Orientation of ⁸⁵Rb¹⁹F in 6 kV/cm and 100 GW/cm²

Treat ⁸⁵Rb¹⁹F as a rigid linear rotor with B = 5.925 GHz. A static field of 6 kV/cm acts on its dipole of 9.08 D, and a nonresonant laser of 100 GW/cm², polarized along that field, acts on its polarizability anisotropy of 1.6 Å³ (B3LYP/def2-TZVPPD). The coupling is 0.5034 GHz per D·kV/cm and 0.3163 GHz per Å³·GW/cm². In units of B, rounded, with constants dropped and nuclear spin ignored,

H = J² − 4.63 cos θ − 8.54 cos²θ,

where θ is the angle between axis and field. The angular momentum J has projection M = 2 on the field. Bound the lowest energy E in this sector, and its ⟨cos θ⟩. All claims are about this model, not about experiment.

Bounds, including derived ones and the tabulated min U and max U, are rounded outwards (lower ones down, upper ones up). Slacks come from the printed numbers.

Put c = cos θ and write the state's θ dependence as (1 − c²)f(c). Then H takes f to −(1 − c²)f″ + 6cf′ + (6 − 4.63c − 8.54c²)f. Dropping the derivatives gives E ≥ −7.17, from c = 1. The field-free state f = 1 has ⟨c⟩ = 0 and ⟨c²⟩ = 1/7, so E ≤ 4.7800.

For f = exp(∫W dc) the local energy is

U = 6 − 4.63c − 8.54c² + 6cW − (1 − c²)(W′ + W²),

and Barta's inequalities put E between its least and greatest values on [−1, 1]. The least is concave in W, so finding a good polynomial W is a convex problem.

W = 0.8 gives U = 5.36 + 0.17c − 7.9c², with minima −2.71 at c = −1 and −2.37 at c = 1.

W = 0.93 + 1.17c gives U = 3.9651 − 1.2262c − 0.854c² + 2.1762c³ + 1.3689c⁴, with minima 3.530 at c = −1 and 3.493 at c = 0.47.

W = 1.0391 + 1.116c − 0.33c² gives U ≈ 3.80427 − 0.05467c − 0.20792c² + 0.41583c³ + 0.45075c⁴ − 0.73656c⁵ + 0.1089c⁶, with minima 3.7805 at c = −0.49, 3.7802 at c = 0.39 and 3.7806 at c = 1.

In the table, Ritz's upper bound uses a polynomial f of one degree more than W. Degree 25 gives E ≤ 3.79491983, which is 0.985 below the field-free state's energy. Slack is the distance from min U up to that bound, relative to 0.985. The moments are those of the dual optimum, an uncertified distribution on the lowest points of U.

degree of W | min U | slack | max U | Ritz | ⟨c⟩ | ⟨c²⟩ | time
0 | −2.8 | 670% | 5.4 | 4.17 | 0.000 | 1.000 | 30 ms
1 | 3.49 | 31% | 5.5 | 3.844 | 0.353 | 0.286 | 50 ms
2 | 3.780 | 1.5% | 4.54 | 3.8002 | 0.325 | 0.241 | 70 ms
3 | 3.7853 | 0.98% | 5.3 | 3.79522 | 0.316 | 0.239 | 100 ms
5 | 3.79434 | 0.059% | 3.825 | 3.79492028 | 0.321 | 0.237 | 200 ms
7 | 3.794905 | 0.0015% | 3.8000 | 3.79491983 | 0.322 | 0.237 | 200 ms
10 | 3.79491929 | 5.5×10⁻⁵% | 3.79511 | 3.79491983 | 0.322 | 0.237 | 400 ms

The state of degree 25 has ⟨c⟩ = 0.322 and ⟨c²⟩ = 0.237. Altogether 3.79491929 ≤ E ≤ 3.79491983, or about 22.48 GHz for ⁸⁵Rb¹⁹F. Ritz's bound is at least as close as Barta's in every row. The constant W = 4.63/6 would make U flat, and the bound exact, if the cos²θ coupling were W² ≈ 0.595 in place of 8.54.

E is concave in the coupling x = 4.63 of cos θ, with slope −⟨cos θ⟩. Lower bounds on either side (each from its own W), with the Ritz bound at x (rounded up), therefore enclose the slope. W of degree 0 gives E ≥ −8 at x = −25.37 and E ≥ −14 at 34.63, so (−8 − 4)/30 ≤ ⟨cos θ⟩ ≤ (4 + 14)/30, or −0.4 ≤ ⟨cos θ⟩ ≤ 0.6. W of degree 1 gives E ≥ 4.36 at x = 1.63 and E ≥ 2.32 at 7.63, so (4.36 − 3.8)/3 ≤ ⟨cos θ⟩ ≤ (3.8 − 2.32)/3, or 0.18 ≤ ⟨cos θ⟩ ≤ 0.50. W of degree 10 gives E ≥ 3.7981348 at x = 4.62 and E ≥ 3.7916989 at 4.64, so (3.7981348 − 3.7949199)/0.01 ≤ ⟨cos θ⟩ ≤ (3.7949199 − 3.7916989)/0.01, or 0.32149 ≤ ⟨cos θ⟩ ≤ 0.32210. The mean dipole of ⁸⁵Rb¹⁹F along the field is between 2.9191 and 2.9247 D.

Gaps and ratios use the printed bounds unless stated. Intermediate decimals and uncertified values are each rounded from full precision. The final lower bound is the table's at degree 10.